Necessary and sufficient conditions for the finite-range well r²(1 − r)³ to bind

In the continuum in three dimensions, H = −∇² − g v(r) (ħ = 1, mass ½), with v(r) = r²(1 − r)³ for r < 1 and v = 0 beyond. For angular momenta ℓ = 0, 1, 4, 5, 6, 7 and 10, bound the coupling at which the first bound state appears.

Bounds and their coefficients are rounded outwards (lower bounds down, sufficient couplings up). The table of lower bounds and the errors come from the printed numbers.

With t = ln r and λ = ℓ + ½, a sector binds exactly when some w(t), which stands for √r times the radial function, has ∫(w′² + λ²w²) dt < g∫q w² dt, where q = r²v. Hölder's inequality and the sharp Sobolev inequality on the line then require g^p I(p) ≥ C(2λ)^(2p−1), with I(p) = ∫q^p dt and C = p^p Γ(p)²/((p − 1)^(p−1) Γ(2p)) (Glaser–Martin–Grosse–Thirring). p = 1 is Bargmann's condition.

I(1) = ∫₀¹ [r³ − 3r⁴ + 3r⁵ − r⁶] dr = 1/4 − 3/5 + 1/2 − 1/7 = 1/140 ≈ 0.00714286, so g ≥ 280λ
I(5/4) ≈ 0.00191971, so g ≥ 384.39λ^(6/5)
I(3/2) ≈ 0.000527852, so g ≥ 390.99λ^(4/3)
I(2) = ∫₀¹ [r⁷ − 6r⁸ + 15r⁹ − 20r¹⁰ + 15r¹¹ − 6r¹² + r¹³] dr = 1/8 − 2/3 + 3/2 − 20/11 + 5/4 − 6/13 + 1/14 = 1/24024 ≈ 0.0000416250, so g ≥ 357.94λ^(3/2)
I(3) = ∫₀¹ [r¹¹ − 9r¹² + 36r¹³ − 84r¹⁴ + 126r¹⁵ − 126r¹⁶ + 84r¹⁷ − 36r¹⁸ + 9r¹⁹ − r²⁰] dr = 1/12 − 9/13 + 18/7 − 28/5 + 63/8 − 126/17 + 14/3 − 36/19 + 9/20 − 1/21 = 1/3527160 ≈ 2.83514×10⁻⁷, so g ≥ 293.93λ^(5/3)
I(4) = ∫₀¹ [r¹⁵ − 12r¹⁶ + 66r¹⁷ − 220r¹⁸ + 495r¹⁹ − 792r²⁰ + 924r²¹ − 792r²² + 495r²³ − 220r²⁴ + 66r²⁵ − 12r²⁶ + r²⁷] dr = 1/16 − 12/17 + 11/3 − 220/19 + 99/4 − 264/7 + 42 − 792/23 + 165/8 − 44/5 + 33/13 − 4/9 + 1/28 = 1/486748080 ≈ 2.05445×10⁻⁹, so g ≥ 254.86λ^(7/4)
I(6) = 1/8488730905200 ≈ 1.17803×10⁻¹³, so g ≥ 213.09λ^(11/6)
p → ∞ is Hardy's bound. q peaks at r ≈ 0.571, where dq/dr = −r³(7r − 4)(r − 1)² vanishes, and q ≤ 0.0083931 gives g ≥ 119.14λ².

The resulting lower bounds on g are:
ℓ | p = 1 | 5/4 | 3/2 | 2 | 3 | 4 | 6 | ∞
0 | 140 | 167.3 | 155 | 126 | 92.5 | 75.7 | 59.7 | 29.7
1 | 420 | 625 | 671 | 657 | 577 | 518 | 448 | 268
4 | 1260 | 2336 | 2904 | 3416 | 3605 | 3543 | 3358 | 2412
5 | 1540 | 2973 | 3795 | 4616 | 5037 | 5034 | 4851 | 3603
6 | 1820 | 3633 | 4742 | 5931 | 6654 | 6743 | 6590 | 5033
7 | 2100 | 4313 | 5740 | 7351 | 8446 | 8662 | 8567 | 6701
10 | 2940 | 6459 | 8989 | 12178 | 14798 | 15609 | 15876 | 13135

Martin's s-wave condition is g² ∫v dr ∫r²v dr ≥ 1. Here ∫v dr = 1/3 − 3/4 + 3/5 − 1/6 = 1/60 ≈ 0.0166667 and ∫r²v dr = 1/5 − 1/2 + 3/7 − 1/8 = 1/280 ≈ 0.00357143, so g ≥ 129.

Any trial w gives a sufficient coupling, the left side's integral over the right's. Calogero's has a kink at r = R, and the Sobolev optimizers are smooth.
ℓ = 0: √min(r/R, R/r) with R = 0.52 gives 1/0.0054621, or 184. √sech(ln(r/0.48)) gives (3π/8)/0.00670715, or 175.7.
ℓ = 1: min(r/R, R/r)^(3/2) with R = 0.53 gives 3/0.0036194, or 829. √sech(3 ln(r/0.52)) gives (9π/8)/0.00513497, or 688.3.
ℓ = 4: min(r/R, R/r)^(9/2) with R = 0.56 gives 9/0.0016928, or 5317. sech²(9 ln(r/0.53)/4) gives (72/5)/0.00395257, or 3644.
ℓ = 5: min(r/R, R/r)^(11/2) with R = 0.56 gives 11/0.0014248, or 7721. sech²(11 ln(r/0.54)/4) gives (88/5)/0.00344479, or 5110.
ℓ = 6: min(r/R, R/r)^(13/2) with R = 0.56 gives 13/0.00122712, or 10594. sech³(13 ln(r/0.54)/6) gives (832/35)/0.00349844, or 6795.
ℓ = 7: min(r/R, R/r)^(15/2) with R = 0.56 gives 15/0.0010760, or 13941. sech³(5 ln(r/0.55)/2) gives (192/7)/0.00314320, or 8727.
ℓ = 10: min(r/R, R/r)^(21/2) with R = 0.56 gives 21/0.00078249, or 26838. sech⁵(21 ln(r/0.55)/10) gives (512/11)/0.00291903, or 15946.

A validated node count gives the true thresholds, and relative errors are measured from the middle of its interval. The table has them for the better upper bound and for the best finite p above. Its last columns share out the latter's loss, unless that is negligible, between the two inequalities, in the true state (uncertified).
ℓ | between | upper bound's error | p | its error | Hölder's share | Sobolev's
0 | 169.45 and 169.46 | 3.7% | 5/4 | 1.3% | 86% | 14%
1 | 683.94 and 683.95 | 0.64% | 3/2 | 1.9% | 76% | 24%
4 | 3633.1 and 3633.2 | 0.30% | 3 | 0.77% | 76% | 24%
5 | 5087.6 and 5087.7 | 0.44% | 3 | 1.0% | 70% | 30%
6 | 6779.0 and 6779.1 | 0.24% | 4 | 0.53% | 72% | 28%
7 | 8707.6 and 8707.7 | 0.22% | 4 | 0.52% | 72% | 28%
10 | 15919.7 and 15919.8 | 0.16% | 6 | 0.27% | 66% | 34%